Do the charges −1, −1.1 and 3/2 bind at masses 1, 0.8 and ∞?

In the 3D continuum (ħ = 1), three particles with masses 1, 0.8 and ∞ and charges −1, −1.1 and 3/2 have
H = p₁²/2 + 5p₂²/8 + 1.1/r₁₂ − 3/(2r₁₃) − 1.65/r₂₃.
E is the bottom of the spectrum, with particle 3 fixed.

Final and intermediate bounds are rounded outwards (lower ones down, upper ones up), with their coefficients rounded in the safe direction. Percentages come from the printed numbers.

1. The threshold. The atom 13 has reduced mass 1 and energy −9/8 and the atom 23 has reduced mass 0.8 and energy −1.089, so binding means E < −9/8. Far away, particle 2 feels −0.55/r, which guarantees some binding but not how much.

2. One exponential. Any state's mean energy bounds E from above. Put r₁₂ = x + y, r₁₃ = x + z, r₂₃ = y + z, with volume r₁₂r₁₃r₂₃ dx dy dz. For the weight exp(−αx − βy − γz), let Π = αβγ. In units of 1/Π³, the overlap (the integral of 1) is 2(α + β + γ)(αβ + αγ + βγ) − 4Π, and the integral of 1/r₁₂ is 2α²β² + (α + β + γ)Π. By parts, ψ = e^(−F) has ⟨p²⟩ = ⟨∇²F⟩/2. Between two exponentials with exponents a, b and a′, b′ at a particle, its p² gives (a + b)(a′ + b′) − (ab′ + a′b)(1 − cos θ), with θ the angle there, and the integral of 1 − cos θ₁ is 4α²(β + γ). Take ψ = exp(r₁₂/2 − 3r₁₃ − 5r₂₃/2).
ψ² has (α, β, γ) = (5, 4, 11), Π = 220 and overlap 2·20·119 − 4·220 = 3880. 1/r₁₂ gives 2·20² + 4400 = 5200, 1/r₁₃ gives 2·55² + 4400 = 10450 and 1/r₂₃ gives 2·44² + 4400 = 8272.
Then p₁² gives −(1/2)·5200 + 3·10450 = 28750 and p₂² gives −(1/2)·5200 + (5/2)·8272 = 18080. The kinetic energy is (1/2)·28750 + (5/8)·18080 = 25675 and the net attraction is −1.1·5200 + (3/2)·10450 + 1.65·8272 = 23603.8.
Multiplying the exponents by λ gives ⟨H⟩ ≤ 6.61727λ² − 6.08345λ. At λ ≈ 0.4597, E ≤ −6.08345²/(4·6.61727) ≤ −1.3981. That is 24.3% below −9/8.

3. Two exponentials. Take ψ = φ + χ/2, with φ = exp(r₁₂ − 7r₁₃ − 4r₂₃) and χ = exp(r₁₂ − 4r₁₃ − 7r₂₃).
φ² has (α, β, γ) = (12, 6, 22), Π = 1584 and overlap 2·40·468 − 4·1584 = 31104. 1/r₁₂ gives 2·72² + 63360 = 73728, 1/r₁₃ gives 2·264² + 63360 = 202752 and 1/r₂₃ gives 2·132² + 63360 = 98208.
Then p₁² gives −73728 + 7·202752 = 1345536 and p₂² gives −73728 + 4·98208 = 319104. The kinetic energy is (1/2)·1345536 + (5/8)·319104 = 872208 and the net attraction is −1.1·73728 + (3/2)·202752 + 1.65·98208 = 385070.4.
φχ has (α, β, γ) = (9, 9, 22), Π = 1782 and overlap 2·40·477 − 4·1782 = 31032. 1/r₁₂ gives 2·81² + 71280 = 84402, 1/r₁₃ gives 2·198² + 71280 = 149688 and 1/r₂₃ gives 2·198² + 71280 = 149688. The three 1 − cos θ give 10044, 10044 and 34848.
Then p₁² gives 18·31032 + 11·10044 = 669060 and p₂² gives 18·31032 + 11·10044 = 669060. The kinetic energy is (1/2)·669060 + (5/8)·669060 = 1505385/2 and the net attraction is −1.1·84402 + (3/2)·149688 + 1.65·149688 = 378675.
χ² has (α, β, γ) = (6, 12, 22), Π = 1584 and overlap 2·40·468 − 4·1584 = 31104. 1/r₁₂ gives 2·72² + 63360 = 73728, 1/r₁₃ gives 2·132² + 63360 = 98208 and 1/r₂₃ gives 2·264² + 63360 = 202752.
Then p₁² gives −73728 + 4·98208 = 319104 and p₂² gives −73728 + 7·202752 = 1345536. The kinetic energy is (1/2)·319104 + (5/8)·1345536 = 1000512 and the net attraction is −1.1·73728 + (3/2)·98208 + 1.65·202752 = 400752.
Relative to φ², the other two have the weights (8/9)³ = 512/729 and (1/4)·1³ = 1/4. The sums are about 60674.77 for the norm, 1650976 for the kinetic energy and 751214.0 for the attraction.
Multiplying the exponents by λ gives ⟨H⟩ ≤ 27.2103λ² − 12.3809λ. At λ ≈ 0.2275, E ≤ −12.3809²/(4·27.2103) ≤ −1.4083.

4. Bazley's lower bound. Without 1.1/r₁₂ the ground state is exp(−3r₁₃/2 − 1.32r₂₃), at −9/8 − 1.089 = −2.214, and the next level is 0.81675 higher. The bare ground state has ⟨r₁₂⟩ = 3/3 + 3/2.64 − (3·(3/2)² + 7·(3/2)·1.32 + 3·1.32²)/(2·2.82³) ≤ 1.561, so by Cauchy–Schwarz 1.1/r₁₂ is at least 1.1/1.561 times its projector. That lifts this one state and leaves the next level where it is.
E ≥ −2.214 + min(1.1/1.561, 0.81675) ≥ −1.5094.

Result: −1.5094 ≤ E ≤ −1.4083. The system is bound by at least 1.4083 − 9/8 = 0.2833, or about 25.2% of the atom's binding energy. A large basis gives −1.4147 (uncertified), so the proof finds about 98% of the binding.
Step 3's state has ⟨1/r₁₂⟩ ≤ 0.568, ⟨1/r₁₃⟩ ≈ 1.25 and ⟨1/r₂₃⟩ ≈ 0.952. So it stays below −9/8 while the coefficient of 1/r₁₂ is under 1.1 + 0.2833/0.568 ≥ 1.59.

Second case. Three particles with masses 1, 0.8 and ∞ and charges −1, −1.2 and 3/2 have
H = p₁²/2 + 5p₂²/8 + 1.2/r₁₂ − 3/(2r₁₃) − 1.8/r₂₃.

1. The threshold. The atom 13 has reduced mass 1 and energy −9/8 and the atom 23 has reduced mass 0.8 and energy −1.296, so binding means E < −1.296. Far away, particle 1 feels −0.3/r, which guarantees some binding but not how much.

2. One exponential. Take ψ = exp(r₁₂/2 − 5r₁₃/2 − 5r₂₃/2).
ψ² has (α, β, γ) = (4, 4, 10), Π = 160 and overlap 2·18·96 − 4·160 = 2816. 1/r₁₂ gives 2·16² + 2880 = 3392, 1/r₁₃ gives 2·40² + 2880 = 6080 and 1/r₂₃ gives 2·40² + 2880 = 6080.
Then p₁² gives −(1/2)·3392 + (5/2)·6080 = 13504 and p₂² gives −(1/2)·3392 + (5/2)·6080 = 13504. The kinetic energy is (1/2)·13504 + (5/8)·13504 = 15192 and the net attraction is −1.2·3392 + (3/2)·6080 + 1.8·6080 = 15993.6.
Multiplying the exponents by λ gives ⟨H⟩ ≤ 5.39489λ² − 5.67954λ. At λ ≈ 0.5264, E ≤ −5.67954²/(4·5.39489) ≤ −1.4948. That is 15.3% below −1.296.

3. Two exponentials. Take ψ = φ + 0.9χ, with φ = exp(r₁₂ − 4r₁₃ − 7r₂₃) and χ = exp(r₁₂ − 7r₁₃ − 4r₂₃).
φ² has (α, β, γ) = (6, 12, 22), Π = 1584 and overlap 2·40·468 − 4·1584 = 31104. 1/r₁₂ gives 2·72² + 63360 = 73728, 1/r₁₃ gives 2·132² + 63360 = 98208 and 1/r₂₃ gives 2·264² + 63360 = 202752.
Then p₁² gives −73728 + 4·98208 = 319104 and p₂² gives −73728 + 7·202752 = 1345536. The kinetic energy is (1/2)·319104 + (5/8)·1345536 = 1000512 and the net attraction is −1.2·73728 + (3/2)·98208 + 1.8·202752 = 423792.
φχ has (α, β, γ) = (9, 9, 22), Π = 1782 and overlap 2·40·477 − 4·1782 = 31032. 1/r₁₂ gives 2·81² + 71280 = 84402, 1/r₁₃ gives 2·198² + 71280 = 149688 and 1/r₂₃ gives 2·198² + 71280 = 149688. The three 1 − cos θ give 10044, 10044 and 34848.
Then p₁² gives 18·31032 + 11·10044 = 669060 and p₂² gives 18·31032 + 11·10044 = 669060. The kinetic energy is (1/2)·669060 + (5/8)·669060 = 1505385/2 and the net attraction is −1.2·84402 + (3/2)·149688 + 1.8·149688 = 392688.
χ² has (α, β, γ) = (12, 6, 22), Π = 1584 and overlap 2·40·468 − 4·1584 = 31104. 1/r₁₂ gives 2·72² + 63360 = 73728, 1/r₁₃ gives 2·264² + 63360 = 202752 and 1/r₂₃ gives 2·132² + 63360 = 98208.
Then p₁² gives −73728 + 7·202752 = 1345536 and p₂² gives −73728 + 4·98208 = 319104. The kinetic energy is (1/2)·1345536 + (5/8)·319104 = 872208 and the net attraction is −1.2·73728 + (3/2)·202752 + 1.8·98208 = 392428.8.
Relative to φ², the other two have the weights 1.8·(8/9)³ = 512/405 and 0.81·1³ = 0.81. The sums are about 95528.82 for the norm, 2658552 for the kinetic energy and 1238095 for the attraction.
Multiplying the exponents by λ gives ⟨H⟩ ≤ 27.8299λ² − 12.9604λ. At λ ≈ 0.2329, E ≤ −12.9604²/(4·27.8299) ≤ −1.5089.

4. Bazley's lower bound. Without 1.2/r₁₂ the ground state is exp(−3r₁₃/2 − 1.44r₂₃), at −9/8 − 1.296 = −2.421, and the next level is 27/32 higher. The bare ground state has ⟨r₁₂⟩ = 3/3 + 3/2.88 − (3·(3/2)² + 7·(3/2)·1.44 + 3·1.44²)/(2·2.94³) ≤ 1.489, so by Cauchy–Schwarz 1.2/r₁₂ is at least 1.2/1.489 times its projector.
E ≥ −2.421 + min(1.2/1.489, 27/32) ≥ −1.6151.

Result: −1.6151 ≤ E ≤ −1.5089. The system is bound by at least 1.5089 − 1.296 = 0.2129, or about 16.4% of the atom's binding energy. A large basis gives −1.5158 (uncertified), so the proof finds about 97% of the binding.
Step 3's state has ⟨1/r₁₂⟩ ≤ 0.586, ⟨1/r₁₃⟩ ≈ 1.10 and ⟨1/r₂₃⟩ ≈ 1.15. So it stays below −1.296 while the coefficient of 1/r₁₂ is under 1.2 + 0.2129/0.586 ≥ 1.56.